Josephson-coupled rotors on a square with a triangular roof

Each site has an angle θᵢ of period 2π, with Lᵢ = −i∂/∂θᵢ and θᵢⱼ = θᵢ − θⱼ. Enclose the lowest eigenvalue E₀ of
  (a) H = L₁² + L₂² + L₃² + L₄² + 2L₅² − 12 cos θ₁₂ − 40 cos θ₁₄ − 12 cos θ₁₅ − 40 cos θ₂₃ − 12 cos θ₂₅ − 12 cos θ₃₄
  (b) H = 2L₁² + 2L₂² + 2L₃² + 2L₄² + 2L₅² − 40 cos θ₁₂ − 40 cos θ₁₄ − 40 cos θ₁₅ − 40 cos θ₂₃ − 40 cos θ₂₅ − 8 cos θ₃₄
  (c) H = L₁² + L₂² + L₃² + L₄² + 3L₅² − 8 cos θ₁₂ − 6 cos θ₁₄ − 6 cos θ₁₅ − 6 cos θ₂₃ − 6 cos θ₂₅ − 16 cos θ₃₄
  (d) H = L₁² + L₂² + L₃² + L₄² + L₅² − 40 cos θ₁₂ − 20 cos θ₁₄ − 40 cos θ₁₅ − 20 cos θ₂₃ − 40 cos θ₂₅ − 40 cos θ₃₄

Bounds are rounded outwards (lower ones down, upper ones up). Percentages come from the rounded numbers as printed.

(a) For positive ψ, the least value of Hψ/ψ is a lower bound (Barta). Take ln ψ = (1/2) cos θ₁₂ + (5/2) cos θ₁₄ + (1/2) cos θ₁₅ + (5/2) cos θ₂₃ + cos θ₂₅ + cos θ₃₄. With aᵢⱼ for its coefficients and sᵢ = Σⱼ aᵢⱼ, Lᵢ²ψ/ψ = Σⱼ aᵢⱼ cos θᵢⱼ − (Σⱼ aᵢⱼ sin θᵢⱼ)², and by Cauchy–Schwarz the square is at most sᵢΣⱼ aᵢⱼ sin²θᵢⱼ. The sites have s = 7/2, 4, 7/2, 7/2, 3/2. For H = Σ CᵢLᵢ² − Σ Jᵢⱼ cos θᵢⱼ, a bond with cosine c then contributes at least −aᵢⱼ(Cᵢsᵢ + Cⱼsⱼ)(1 − c²) − [Jᵢⱼ − aᵢⱼ(Cᵢ + Cⱼ)]c:
  1–2: −(15/4)(1 − c²) − 11c ≥ −11, at c = 1
  1–4: −(35/2)(1 − c²) − 35c ≥ −35, at c = 1
  1–5: −(13/4)(1 − c²) − (21/2)c ≥ −21/2, at c = 1
  2–3: −(75/4)(1 − c²) − 35c ≥ −421/12, at c = 14/15
  2–5: −7(1 − c²) − 9c ≥ −277/28, at c = 9/14
  3–4: −7(1 − c²) − 10c ≥ −74/7, at c = 5/7
Adding the minima, E₀ ≥ −2353/21 ≥ −112.0477.

For an upper bound, take cos¹⁰(θ₁₂/2) cos¹⁴(θ₁₄/2) cos⁶(θ₁₅/2) cos¹⁴(θ₂₃/2). These bonds form a tree, so their angles are independent. A power n has ⟨cos θ⟩ = n/(n + 1), and adds n²/(8n − 4) to ⟨L²⟩ at each end. A bond outside the tree has the product of these means along its path, as the sines average to 0. So ⟨H⟩ = 2·(25/19) + 2·(49/27) + 3·(9/11) + 2·(49/27) − 12·(10/11) − 40·(14/15) − 12·(6/7) − 40·(14/15) − 12·(10/11)·(6/7) − 12·(14/15)·(10/11)·(14/15) ≤ −102.3697.

Hence −112.0477 ≤ E₀ ≤ −102.3697, a gap of 38% of the trial energy's height above the classical minimum (128 − 102.3697 = 25.6303).

(b) Take ln ψ = cos θ₁₂ + (3/2) cos θ₁₄ + (3/2) cos θ₁₅ + (3/2) cos θ₂₃ + (3/2) cos θ₂₅ + (1/2) cos θ₃₄. The sites have s = 4, 4, 2, 2, 3. The bonds give
  1–2: −16(1 − c²) − 36c ≥ −36, at c = 1
  1–4, 2–3: −18(1 − c²) − 34c ≥ −613/18, at c = 17/18
  1–5, 2–5: −21(1 − c²) − 34c ≥ −730/21, at c = 17/21
  3–4: −4(1 − c²) − 6c ≥ −25/4, at c = 3/4
Adding the minima, E₀ ≥ −179.8850.

For an upper bound, take cos¹²(θ₁₂/2) cos⁸(θ₁₄/2) cos¹²(θ₁₅/2) cos⁸(θ₂₃/2). So ⟨H⟩ = 4·(36/23) + 4·(16/15) + 4·(36/23) + 4·(16/15) − 40·(12/13) − 40·(8/9) − 40·(12/13) − 40·(8/9) − 40·(12/13)·(12/13) − 8·(8/9)·(12/13)·(8/9) ≤ −163.8197.

Hence −179.8850 ≤ E₀ ≤ −163.8197, a gap of 36% of the trial energy's height above the classical minimum (208 − 163.8197 = 44.1803).

(c) Take ln ψ = cos θ₁₂ + (1/2) cos θ₁₄ + (1/2) cos θ₁₅ + (1/2) cos θ₂₃ + (1/2) cos θ₂₅ + (3/2) cos θ₃₄. The sites have s = 2, 2, 2, 2, 1. The bonds give
  1–2: −4(1 − c²) − 6c ≥ −25/4, at c = 3/4
  1–4, 2–3: −2(1 − c²) − 5c ≥ −5, at c = 1
  1–5, 2–5: −(5/2)(1 − c²) − 4c ≥ −41/10, at c = 4/5
  3–4: −6(1 − c²) − 13c ≥ −13, at c = 1
Adding the minima, E₀ ≥ −37.45.

For an upper bound, take cos⁸(θ₁₂/2) cos⁶(θ₁₄/2) cos⁴(θ₁₅/2) cos⁸(θ₃₄/2). So ⟨H⟩ = 2·(16/15) + 2·(9/11) + 4·(4/7) + 2·(16/15) − 8·(8/9) − 6·(6/7) − 6·(4/5) − 6·(8/9)·(6/7)·(8/9) − 6·(8/9)·(4/5) − 16·(8/9) ≤ −31.4176.

Hence −37.45 ≤ E₀ ≤ −31.4176, a gap of 36% of the trial energy's height above the classical minimum (48 − 31.4176 = 16.5824).

(d) Take ln ψ = 2 cos θ₁₂ + cos θ₁₄ + 2 cos θ₁₅ + cos θ₂₃ + 2 cos θ₂₅ + (5/2) cos θ₃₄. The sites have s = 5, 5, 7/2, 7/2, 4. The bonds give
  1–2: −20(1 − c²) − 36c ≥ −181/5, at c = 9/10
  1–4, 2–3: −(17/2)(1 − c²) − 18c ≥ −18, at c = 1
  1–5, 2–5: −18(1 − c²) − 36c ≥ −36, at c = 1
  3–4: −(35/2)(1 − c²) − 35c ≥ −35, at c = 1
Adding the minima, E₀ ≥ −896/5 = −179.2.

For an upper bound, take cos¹⁸(θ₁₂/2) cos¹²(θ₁₄/2) cos¹⁶(θ₁₅/2) cos¹⁴(θ₃₄/2). So ⟨H⟩ = 2·(81/35) + 2·(36/23) + 2·(64/31) + 2·(49/27) − 40·(18/19) − 20·(12/13) − 40·(16/17) − 20·(18/19)·(12/13)·(14/15) − 40·(18/19)·(16/17) − 40·(14/15) ≤ −167.8085.

Hence −179.2 ≤ E₀ ≤ −167.8085, a gap of 35% of the trial energy's height above the classical minimum (200 − 167.8085 = 32.1915).